Four estimates tested against bounds for the Bose–Hubbard model on a bow tie

The bonds ⟨ij⟩ are 1–2, 1–3, 2–3, 3–4, 3–5, 4–5. N bosons have H = −Σ t(bᵢ†bⱼ + bⱼ†bᵢ) + Σ U nᵢ(nᵢ − 1)/2. On which side of the lowest eigenvalue E₀ do the usual estimates from three moments of a state φ fall?
  (a) N = 3; t = 1; U = 2; φ is spread over all configurations
  (b) N = 3; t = 1; U = 12 on site 3 and 8 elsewhere; φ is built from a configuration of lowest energy

Bounds are rounded outwards (lower ones down, upper ones up), while estimates and Ritz values are rounded to the nearest. Percentages come from the rounded numbers as printed.

(a) Use the symmetric wavefunction ψ of the N positions, labelled by the sites' occupations. A hop from a site with n bosons then carries a factor n. No off-diagonal element is positive, so by Perron–Frobenius some ground state is nonnegative and has every symmetry. Up to the site permutations (1 4 2 5) and (1 2), the amplitudes (with their weights) are ψ₁ on 30000 (4), ψ₂ on 21000 (12), ψ₃ on 20100 (12), ψ₄ on 20010 (24), ψ₅ on 11100 (12), ψ₆ on 11010 (24), ψ₇ on 10200 (12), ψ₈ on 10110 (24), ψ₉ on 00300 (1). The weight w counts the configurations that share an amplitude, times N!/Π nᵢ!. H is symmetric for the squared norm Σ wψ², and ⟨H⟩ = Σ wψ(Hψ)/Σ wψ². On the amplitudes, H acts as
  (Hψ)₁ = 6ψ₁ − 3ψ₂ − 3ψ₃
  (Hψ)₂ = −ψ₁ − ψ₃ − 2ψ₅
  (Hψ)₃ = −ψ₁ − ψ₂ + 2ψ₃ − 2ψ₄ − 2ψ₅ − 2ψ₇
  (Hψ)₄ = −ψ₃ + ψ₄ − 2ψ₆ − 2ψ₈
  (Hψ)₅ = −2ψ₂ − 2ψ₃ − 2ψ₆ − 2ψ₇
  (Hψ)₆ = −2ψ₄ − ψ₅ − ψ₆ − 2ψ₈
  (Hψ)₇ = −2ψ₃ − 2ψ₅ + ψ₇ − 4ψ₈ − ψ₉
  (Hψ)₈ = −2ψ₄ − 2ψ₆ − 2ψ₇ − 2ψ₈
  (Hψ)₉ = −12ψ₇ + 6ψ₉

φ = (1, 1, 1, 1, 1, 1, 1, 1, 1) has Hφ = (0, −4, −6, −4, −8, −6, −8, −8, −6) and H²φ = (30, 22, 32, 30, 48, 38, 58, 52, 60). Its means of H, H² and H³ are −750/125, 4980/125, −32232/125, so its energy is η = −6, with variance σ² = 96/25 and third central moment κ = 3408/125. In the span of φ and Hφ, the Ritz values are η + y ± √(y² + σ²) with y = κ/(2σ²), here −49/20 ± √(5041/400 + 96/25) ≈ −6.505, 1.605, and φ's squared overlap with the lower state is p = [1 + y/√(y² + σ²)]/2 ≈ 0.938.

For any positive ψ, the lowest level is a weighted average of the entry-by-entry ratios Hψ/ψ, as the overlap of ψ with that nonnegative ground state shows. So the least ratio is a lower bound (Barta), while ⟨H⟩ is an upper bound. ψ = (14, 22, 35, 29, 46, 38, 57, 54, 55) gives Hψ = (−87, −141, −230, −190, −304, −250, −376, −356, −354), with ratios of about −6.21, −6.41, −6.57, −6.55, −6.61, −6.58, −6.60, −6.59, −6.44. The least gives E₀ ≥ −152/23 ≥ −6.6087, and ⟨H⟩ = (−4872 − 37224 − 96600 − 132240 − 167808 − 228000 − 257184 − 461376 − 19470)/(784 + 5808 + 14700 + 20184 + 25392 + 34656 + 38988 + 69984 + 3025) ≤ −6.5790.

Hence −6.6087 ≤ E₀ ≤ −6.5790, a gap of 0.45% of the trial energy's depth below the best unsymmetrized configuration (at 0). Numerically (uncertified) E₀ ≈ −6.5793, so the lower bound has 99% of the slack.

Set against that enclosure, the estimates from φ (with the Ritz values and p unrounded) are
  Weinstein, η − σ: −7.960, below E₀
  Temple, η − σ²/(β − η) with the upper Ritz value for β: −6.505, above E₀
  Davidson, which multiplies the lower Ritz value's gain on η by 2 − p: −6.536, above E₀
  connected moments, η − σ⁴/κ: −6.541, above E₀
Temple's formula has returned the lower Ritz value, an upper bound: it needs a β that is at most the second level.

(b) Now
  (Hψ)₁ = 24ψ₁ − 3ψ₂ − 3ψ₃
  (Hψ)₂ = −ψ₁ + 6ψ₂ − ψ₃ − 2ψ₅
  (Hψ)₃ = −ψ₁ − ψ₂ + 8ψ₃ − 2ψ₄ − 2ψ₅ − 2ψ₇
  (Hψ)₄ = −ψ₃ + 7ψ₄ − 2ψ₆ − 2ψ₈
  (Hψ)₅ = −2ψ₂ − 2ψ₃ − 2ψ₆ − 2ψ₇
  (Hψ)₆ = −2ψ₄ − ψ₅ − ψ₆ − 2ψ₈
  (Hψ)₇ = −2ψ₃ − 2ψ₅ + 11ψ₇ − 4ψ₈ − ψ₉
  (Hψ)₈ = −2ψ₄ − 2ψ₆ − 2ψ₇ − 2ψ₈
  (Hψ)₉ = −12ψ₇ + 36ψ₉

φ = (0, 0, 0, 0, 1, 0, 0, 0, 0) has Hφ = (0, −2, −2, 0, 0, −1, −2, 0, 0) and H²φ = (12, −10, −10, 4, 14, 1, −18, 6, 24). Its means of H, H² and H³ are 0/12, 168/12, 888/12, so η = 0, with σ² = 14 and κ = 74. The Ritz values are 37/14 ± √(1369/196 + 14) ≈ −1.938, 7.224, and p ≈ 0.788.

ψ = (3, 8, 12, 18, 34, 45, 20, 55, 6) gives Hψ = (12, −35, −59, −86, −170, −225, −98, −276, −24), with ratios of about 4, −4.375, −4.92, −4.78, −5, −5, −4.9, −5.02, −4. The least gives E₀ ≥ −276/55 ≥ −5.0182, and ⟨H⟩ = (144 − 3360 − 8496 − 37152 − 69360 − 243000 − 23520 − 364320 − 144)/(36 + 768 + 1728 + 7776 + 13872 + 48600 + 4800 + 72600 + 36) ≤ −4.9875.

Hence −5.0182 ≤ E₀ ≤ −4.9875, a gap of 0.62% of the trial energy's depth below the best unsymmetrized configuration (at 0). Numerically E₀ ≈ −4.9888, so the lower bound has 96% of the slack.

Set against that enclosure, the estimates from φ (with the Ritz values and p unrounded) are
  Weinstein: −3.742, above E₀
  Temple: −1.938, above E₀
  Davidson: −2.348, above E₀
  connected moments: −2.649, above E₀
Weinstein's interval η ± σ always holds some level, but here not the lowest.